Grand potential of free fermions on the square lattice with two types of bond at T = 1/2

The infinite square lattice has sites A, B, C and D in each cell (r₁,r₂). With a bare letter meaning cell 0, the bonds of type 1 are the translates of A–B, A–B(−1,0), A–C and A–C(0,−1); those of type 2 are the translates of B–D, B–D(0,−1), C–D and C–D(−1,0). Spinless fermions hop with the one-particle matrix h, whose elements are −3 on type 1 and −1 on type 2, at zero chemical potential. With Boltzmann's constant 1, bound W = −T ln 2 − Ω, where Ω is the grand potential per site.

Bounds are rounded outwards (lower ones down, upper ones up), and the gaps between them come from the printed numbers.

Over h's eigenvalues ε, Ω = ⟨ε⟩/2 − T⟨ln 2cosh(ε/2T)⟩. So W is the mean of g(x) = (1/2) ln cosh(√x) over the spectrum of x = h². As a sum of T ln(1 + x/ν²) over Matsubara frequencies ν, g has derivatives of alternating sign. The absolute entries of h map the site weights (3, 2, 2, 1) to (24, 20, 20, 8), at most 10 times as much, so x ≤ 100.

Summing the squares in a row of hᵏ gives the diagonal of h²ᵏ.
At A, h²: 4×3² = 36; h⁴: 36² + 4×9² + 4×6² = 1764; h⁶: 4×147² + 8×33² + 4×27² = 98064; h⁸: 1764² + 4×720² + 4×360² + 4×198² + 4×81² + 8×60² = 5915556.
At B and C, h²: 2×3² + 2×1² = 20; h⁴: 20² + 4×10² + 2×9² + 2×1² = 964; h⁶: 2×147² + 2×41² + 4×33² + 2×27² + 4×19² + 2×1² = 53840; h⁸: 964² + 4×600² + 2×560² + 2×240² + 4×118² + 8×100² + 2×81² + 2×1² = 3260516.
At D, h²: 4×1² = 4; h⁴: 4×6² + 4² + 4×1² = 164; h⁶: 4×41² + 8×19² + 4×1² = 9616; h⁸: 4×360² + 164² + 4×80² + 8×60² + 4×38² + 4×1² = 605476.

For k = 0, 1, …, the moments mₖ = ⟨xᵏ⟩ begin 1, 20, 964, 53840, 3260516, 208651600, 13884806800, 950600008000. The means of (100 − x)xᵏ begin 80, 1036, 42560, 2123484, 117400000, 6980353200.

A Gauss, Radau or Lobatto rule replaces the spectrum by a few weighted nodes with the same moments up to order K, fixing none, one or both ends of x's range as nodes. The others are the roots of a polynomial that is orthogonal under the weight which vanishes at those ends. The rule integrates a Hermite interpolant of g, whose remainder has one sign, so rules with a node at 0 give lower bounds and the others upper bounds.
K = 1: Lobatto gives (4/5) g(0) + (1/5) g(100), so W ≥ 0.930.
   Gauss gives g(20), so W ≤ 1.890.
K = 2: Radau gives (141/241) g(0) + (100/241) g(241/5), so W ≥ 1.296.
   Radau gives 0.9190 g(259/20) + (141/1741) g(100) ≈ 1.3354 + 0.3769, so W ≤ 1.713.
K = 3: Lobatto gives 0.5478 g(0) + 0.4280 g(1520/37) + 0.02417 g(100) ≈ 0 + 1.223 + 0.112, so W ≥ 1.335.
   Gauss, from the roots of 47x² − 2880x + 12292, gives 0.7044 g(4.616) + 0.2956 g(56.66) ≈ 0.5173 + 1.0101, so W ≤ 1.528.
K = 4: Radau, from the roots of 9219x² − 831785x + 15274489, gives 0.4927 g(0) + 0.32781 g(25.663) + 0.1795 g(64.56) ≈ 0 + 0.7167 + 0.6589, so W ≥ 1.375.
   Radau, from the roots of 145719x² − 7861660x + 24285989, gives 0.6585 g(3.290) + 0.33065 g(50.661) + 0.01082 g(100) ≈ 0.3776 + 1.0621 + 0.0504, so W ≤ 1.491.
K = 5: Lobatto, from the roots of x² − 80.424x + 1254.2, gives 0.4750 g(0) + 0.29629 g(21.165) + 0.22435 g(59.259) + 0.004345 g(100) ≈ 0 + 0.5789 + 0.7858 + 0.0202, so W ≥ 1.384.
   Gauss, from the roots of 1505181x³ − 161721060x² + 4081900711x − 6777857420, gives 0.5878 g(1.785) + 0.2925 g(36.47) + 0.1197 g(69.19) ≈ 0.209 + 0.782 + 0.456, so W ≤ 1.447.

Gaps are relative to the last row's midpoint, W ≈ 1.42, and some odd K are skipped.
K | W ≥ | W ≤ | gap/W
6 | 1.401 | 1.440 | 2.7%
7 | 1.405 | 1.431 | 1.8%
8 | 1.413 | 1.429 | 1.1%
10 | 1.4180 | 1.4242 | 0.44%
12 | 1.4196 | 1.4224 | 0.20%
14 | 1.4202 | 1.4215 | 0.092%
16 | 1.42050 | 1.42101 | 0.036%
18 | 1.42061 | 1.42085 | 0.017%
20 | 1.420677 | 1.420778 | 0.0071%
These rules and 20 exact moments took 0.2 s. The high-temperature series begins 5 − 241/6 + 5384/9 − 1979599/180 ≈ −10435, with growing terms. Over a range of T, K = 8 gives:
T | W ≥ | W ≤
2 | 0.905482 | 0.905490
1 | 1.2133 | 1.2144
1/2 | 1.413 | 1.429
1/4 | 1.522 | 1.573
1/8 | 1.578 | 1.657

Now reverse the hopping's sign on the bonds A–B and C–D(−1,0) and their translates.
At A, h²: 4×3² = 36; h⁴: 36² + 4×9² = 1620; h⁶: 4×135² + 12×27² = 81648.
At B and C, h²: 2×3² + 2×1² = 20; h⁴: 20² + 2×9² + 4×8² + 2×1² = 820; h⁶: 2×135² + 6×27² + 2×5² + 6×1² = 40880.
At D, h²: 4×1² = 4; h⁴: 4² + 4×1² = 20; h⁶: 4×5² + 12×1² = 112.
The moments become 1, 20, 820, 40880, 2217956, 127075600, …, first differing at m₂. With the same K for both models, it takes K = 4 to prove that this lowers Ω, by W ≥ 1.517 against the old bound, W ≤ 1.491.